Building a superpotential for a harmonic trap with a Gaussian dimple in four dimensions, one function at a time

In the continuum in four dimensions, H = −½∇² + V(r) (ħ = 1, unit mass), with V(r) = r²/2 − 20e^(−0.5r²). Bound the lowest level E with ℓ = 0 and with ℓ = 2 by factorizing H. Errors are relative to the kinetic energy.

Bounds are rounded outwards (lower ones down, upper ones up). Errors come from the printed numbers, unless stated otherwise; those marked "under" are worst cases, rounded up.

For ℓ = 0 and any φ(r), let A = d/dr − 3/(2r) + φ. On reduced radial functions H = ½A†A + L, where L = V + ½(φ′ + 3φ/r − φ²), so E ≥ inf L (Barta), as A†A ≥ 0. If the solution of Au = 0 has a finite norm and energy, it gives the upper bound ⟨L⟩. Maximizing inf L is a convex problem. Of 33 candidate terms, each step adds the one that does best and can be rounded and proved in interval arithmetic, with near ties going to the shorter formula. A few of the others, picked by rank, are compared with it, using unrounded and uncertified optima. The tables give each step's bounds, L at a few radii, and the time to round and prove the lower bound. Errors are measured from the middle of the node count's interval.

1. Alone, r/(4 + r²) leaves an error of 5.3%. Using r e^(−0.25r²) instead would make it 1.3 times as large, and using r/√(1 + r²) instead would make it 2.1 times as large. With φ = 17.5r/(4 + r²), L = 0.5r² + 35/(4 + r²) − 170.625r²/(4 + r²)² − 20e^(−0.5r²) ≥ −11.77, tightest at r ≈ 0.71. Here u = r^(3/2) (4 + r²)^(−8.75).
2. Adding r e^(−r²) removes 87% of the error. That gain would be 93% as large with r/√(4 + r²), under 1% with √(2 + r) and under 1% with a constant. With φ = 19.8r/(4 + r²) − 0.747r e^(−r²), L = 0.5r² + 39.6/(4 + r²) − 215.82r²/(4 + r²)² − 20e^(−0.5r²) − 1.494e^(−r²) + 0.747r²e^(−r²) + 14.7906r²e^(−r²)/(4 + r²) − 0.2790045r²e^(−2r²) ≥ −11.594, tightest at r ≈ 0 and 0.82. Here u = r^(3/2) (4 + r²)^(−9.9) exp(−0.3735e^(−r²)).
3. Adding r/√(4 + r²) removes 95% of the error. That gain would be 89% as large with r e^(−0.25r²), 41% with √(0.2 + r) and 29% with 1/r. With φ = 7r/(4 + r²) − 0.242r e^(−r²) + 5.4163r/√(4 + r²), φ′ = −7(2 + r)(r − 2)/(4 + r²)² + 0.242(2r² − 1)e^(−r²) + 21.6652/(4 + r²)^(3/2) and L ≥ −11.5678, tightest at r ≈ 0 and 0.78.
4. Adding r e^(−0.25r²) removes 97% of the error. That gain would be 98% as large with r. With φ = −6.3r/(4 + r²) + 0.0203r e^(−r²) + 8.5281r/√(4 + r²) + 1.50736r e^(−0.25r²), φ′ = 6.3(2 + r)(r − 2)/(4 + r²)² + 0.0203(1 − 2r²)e^(−r²) + 34.1124/(4 + r²)^(3/2) + 0.75368(2 − r²)e^(−0.25r²) and L ≥ −11.566591, tightest at r ≈ 0.71 and 1.2.

A validated node count gives −11.56655994 < E < −11.56655993, with a kinetic energy near 3.84.
step | lower | error | upper | error | L(0.2) | L(0.41) | L(0.65) | L(0.94) | L(1) | time
1 | −11.77 | 5.3% | −11.552 | 0.38% | −11.34 | −11.56 | −11.75 | −11.57 | −11.46 | 10 ms
2 | −11.594 | 0.71% | −11.5655 | 0.028% | −11.587 | −11.577 | −11.585 | −11.584 | −11.568 | 40 ms
3 | −11.5678 | 0.032% | −11.56655904 | 0.000023% | −11.5674 | −11.5669 | −11.5675 | −11.5668 | −11.5658 | 70 ms
4 | −11.566591 | 0.00081% | −11.566559922 | under 5×10⁻⁷% | −11.566565 | −11.566558 | −11.566585 | −11.566561 | −11.566557 | 0.1 s

Refitting without one term multiplies the final unrounded error by 15 (r/(4 + r²)), 1.4 (r e^(−r²)), 150 (r/√(4 + r²)) and 45 (r e^(−0.25r²)).

For ℓ = 2, L = V + ½(φ′ + 7φ/r − φ²).

1. Alone, r/(4 + r²) leaves an error of 4.5%. Using r e^(−0.5r) instead would make it 1.6 times as large, and using r e^(−0.25r²) instead would make it 1.8 times as large. With φ = 17r/(4 + r²), L = 0.5r² + 68/(4 + r²) − 161.5r²/(4 + r²)² − 20e^(−0.5r²) ≥ −4.5, tightest at r ≈ 1.0. Here u = r^(7/2) (4 + r²)^(−17/2).
2. Adding r e^(−0.04r²) removes 84% of the error. That gain would be 97% as large with r/√(4 + r²). With φ = 10.6r/(4 + r²) + 1.398r e^(−0.04r²), L = 0.5r² + 5.592e^(−0.04r²) − 0.05592r²e^(−0.04r²) + 42.4/(4 + r²) − 0.977202r²e^(−0.08r²) − 14.8188r²e^(−0.04r²)/(4 + r²) − 66.78r²/(4 + r²)² − 20e^(−0.5r²) ≥ −4.253, tightest at r ≈ 0.99 and 2.5. Here u = r^(7/2) (4 + r²)^(−5.3) exp(17.475e^(−0.04r²)).
3. Adding r e^(−0.25r²) removes 97% of the error. That gain would be 77% as large with r/√(25 + r²). With φ = 1.2r/(4 + r²) + 2.084r e^(−0.04r²) + 1.5676r e^(−0.25r²), φ′ = −1.2(2 + r)(r − 2)/(4 + r²)² + 0.08336(25 − 2r²)e^(−0.04r²) + 0.7838(2 − r²)e^(−0.25r²) and L ≥ −4.2083, tightest at r ≈ 0.88 and 1.4.

A validated node count gives −4.206871 < E < −4.206870, with a kinetic energy near 6.53.
step | lower | error | upper | error | L(0.4) | L(0.77) | L(1) | L(1.4) | L(2) | time
1 | −4.5 | 4.5% | −4.174 | 0.50% | −3.53 | −4.31 | −4.49 | −4.03 | −2.30 | 10 ms
2 | −4.253 | 0.71% | −4.20670 | 0.0026% | −3.981 | −4.210 | −4.252 | −4.171 | −4.158 | 40 ms
3 | −4.2083 | 0.022% | u ∉ L² | – | −4.2010 | −4.2079 | −4.2080 | −4.2082 | −4.1579 | 80 ms

At step 3 the dual optimum (uncertified), the lowest-energy distribution that these terms can't rule out, puts probabilities 0.634 and 0.366 at r ≈ 0.856 and 1.45. Its ⟨r⟩ ≈ 1.07 and ⟨V⟩ ≈ −10.7 compare with the true 1.07 and −10.7.

These factorizations alone put the excitation energy between 7.3582 and 7.3599.